Ten strictly correlated electrons in a power-law dot

In the continuous plane, ten electrons have a density ρ ∝ (1 + r²/4)⁻⁵. Pairs at distance d repel with w = exp(−d/5)/d. V is the least mean repulsion of any plan, a joint distribution of the 10 positions with density ρ.

Bounds on V are rounded outwards (lower ones down, upper ones up), and percentages come from the printed numbers unless stated otherwise.

A first bound uses only ∫r²ρ = 10·(4/3) = 40/3. As Σ_{i<j} d² = 10Σ|r_i|² − |Σr_i|², the mean d² of the 45 pairs is at most (2/9)·(40/3) ≈ 2.96, and since w is falling and convex in d², V is at least 45 times w at that d²: V ≥ 18.5.

Upper bounds. The mean number N(r) within r is 1, 2, … at r = 0.327, 0.479, 0.611, 0.738, 0.870, 1.01, 1.19, 1.41, 1.76. Cut ρ into 2000 thin annuli of equal weight, deal them into 200 equally likely configurations, optimize each one's angles and rotate it at random. Placing electrons at N(r) = t, 1 + t, 2 + t, … for 0 < t < 1 gives V ≤ 29.1760, the zigzag t, 2 − t, 2 + t, 4 − t, 4 + t, … gives 29.0354, and annealing the deal gives 28.9889 (13 s).

Lower bounds. Suppose w ≥ g = u(r) + u(r′) + Σ_{l≤L} K_l(r, r′) cos lθ at all radii and mutual angles θ, where each kernel K_l is positive semidefinite. Summed over all pairs and self-pairs, its term is a sum of squared multipole moments, which average at least those of ρ (zero for l > 0). So V ≥ 9∫ρu + ½∬ρρK₀ − ½Σ∫ρK_l(r, r). A semidefinite program finds g in 18 radial splines, and interval arithmetic checks it everywhere, lowering it slightly where needed. Gaps to the best plan are relative to its repulsion:
L | unknowns | V ≥ | gap | time | g at r = r′ = 0.87
0 | 171 | 19.9352 | 31% | 3 s | 0.406
1 | 342 | 26.3292 | 9.2% | 6 s | 0.629 + 0.313 cos θ
2 | 513 | 28.2739 | 2.5% | 7 s | 0.757 + 0.488 cos θ + 0.137 cos 2θ
3 | 684 | 28.8539 | 0.47% | 7 s | 0.834 + 0.605 cos θ + 0.219 cos 2θ + 0.064 cos 3θ
4 | 855 | 28.9640 | 0.086% | 9 s | 0.874 + 0.665 cos θ + 0.269 cos 2θ + 0.095 cos 3θ + 0.023 cos 4θ
6 | 1197 | 28.9655 | 0.081% | 16 s | 0.879 + 0.673 cos θ + 0.276 cos 2θ + 0.100 cos 3θ + 0.026 cos 4θ + 0.002 cos 5θ
Terms of g under 0.0005 in size are left out.

So 28.9655 ≤ V ≤ 28.9889. What follows is uncertified. In the best plan, multipole fluctuations account for 18% of the unrounded gap (l = 1), 12% (l = 2), 6% (l = 3) and 2% (l = 4). The rest is any other l, w − g on the plan's pairs, and discretization.

The bound's derivative approximates the Kantorovich potential v = δV/δρ; a trap −v would balance the repulsion. The last three columns are averages over the best plan, for an electron at r and for the count within r:
r | N(r) | ρ | v − v(2.6) | outward force | distance to nearest neighbour | count's variance
0.14 | 0.19 | 3.1 | 7.99 | 1.5 | 0.63 | 0.16
0.25 | 0.60 | 2.9 | 7.74 | 2.8 | 0.62 | 0.24
0.42 | 1.59 | 2.6 | 7.11 | 4.3 | 0.62 | 0.28
0.55 | 2.53 | 2.2 | 6.49 | 5.0 | 0.64 | 0.36
0.68 | 3.54 | 1.8 | 5.81 | 5.3 | 0.66 | 0.25
0.8 | 4.48 | 1.5 | 5.17 | 5.4 | 0.69 | 0.58
0.94 | 5.50 | 1.2 | 4.45 | 5.0 | 0.74 | 0.44
1.1 | 6.53 | 0.85 | 3.68 | 4.5 | 0.81 | 0.44
1.3 | 7.56 | 0.55 | 2.85 | 3.7 | 0.93 | 0.52
1.5 | 8.32 | 0.34 | 2.16 | 3.2 | 1.0 | 0.22
2 | 9.38 | 0.099 | 0.917 | 2.0 | 1.4 | 0.23
2.6 | 9.81 | 0.023 | 0 | 1.2 | 1.9 | 0.15

How closely the rounded series for g follow w at r = r′ = 0.87 (rounded and not yet lowered, they can slightly exceed it):
θ | w | L = 1 | L = 2 | L = 4 | L = 6
15° | 4.208 | 0.931 | 1.347 | 1.828 | 1.852
30° | 2.029 | 0.900 | 1.248 | 1.573 | 1.585
45° | 1.315 | 0.850 | 1.102 | 1.254 | 1.257
60° | 0.966 | 0.786 | 0.933 | 0.966 | 0.966
75° | 0.764 | 0.710 | 0.765 | 0.757 | 0.758
90° | 0.635 | 0.629 | 0.620 | 0.628 | 0.629
105° | 0.550 | 0.548 | 0.512 | 0.548 | 0.548
120° | 0.491 | 0.473 | 0.445 | 0.491 | 0.491
150° | 0.425 | 0.358 | 0.403 | 0.421 | 0.423
180° | 0.406 | 0.316 | 0.406 | 0.406 | 0.406

Each program's dual is a relaxed pair distribution. In any plan 10 + 2⟨Σ_{i<j} cos lθ⟩ is a mean square, but these distributions need to keep it nonnegative only for l ≤ L:
l | L = 1 | L = 2 | L = 4 | L = 6 | plan
1 | 0.3 | 0.2 | 0.4 | 0.4 | 0.3
2 | −73 | 1.7 | 0.5 | 0.5 | 0.3
3 | 34 | −61 | 3 | 3 | 2.0
4 | 80 | 45 | 5 | 5 | 4
5 | −25 | 10 | −4 | 1.2 | 1.9
6 | −42 | 53 | 47 | 43 | 36

Some of the plan's configurations, as radii and angles from the outermost, with their repulsion before rounding:
1.8 at 0°, 1.7 at 132°, 1.4 at 280°, 1.3 at 208°, 0.77 at 34°, 0.75 at 95°, 0.64 at 325°, 0.60 at 165°, 0.53 at 246°, 0.10 at 55°: repulsion 29.1
2.0 at 0°, 1.6 at 147°, 1.3 at 284°, 1.2 at 217°, 0.88 at 41°, 0.80 at 101°, 0.66 at 335°, 0.55 at 169°, 0.45 at 257°, 0.18 at 56°: repulsion 29.2
2.2 at 0°, 1.6 at 157°, 1.2 at 288°, 1.1 at 224°, 0.96 at 46°, 0.84 at 107°, 0.68 at 343°, 0.52 at 172°, 0.41 at 265°, 0.23 at 60°: repulsion 29.1
2.1 at 0°, 1.6 at 170°, 1.1 at 296°, 1.0 at 232°, 1.0 at 54°, 0.92 at 115°, 0.66 at 352°, 0.53 at 177°, 0.35 at 272°, 0.27 at 74°: repulsion 29.2
2.8 at 0°, 1.4 at 174°, 1.2 at 297°, 1.1 at 56°, 0.94 at 234°, 0.89 at 117°, 0.73 at 356°, 0.46 at 178°, 0.35 at 284°, 0.31 at 66°: repulsion 28.7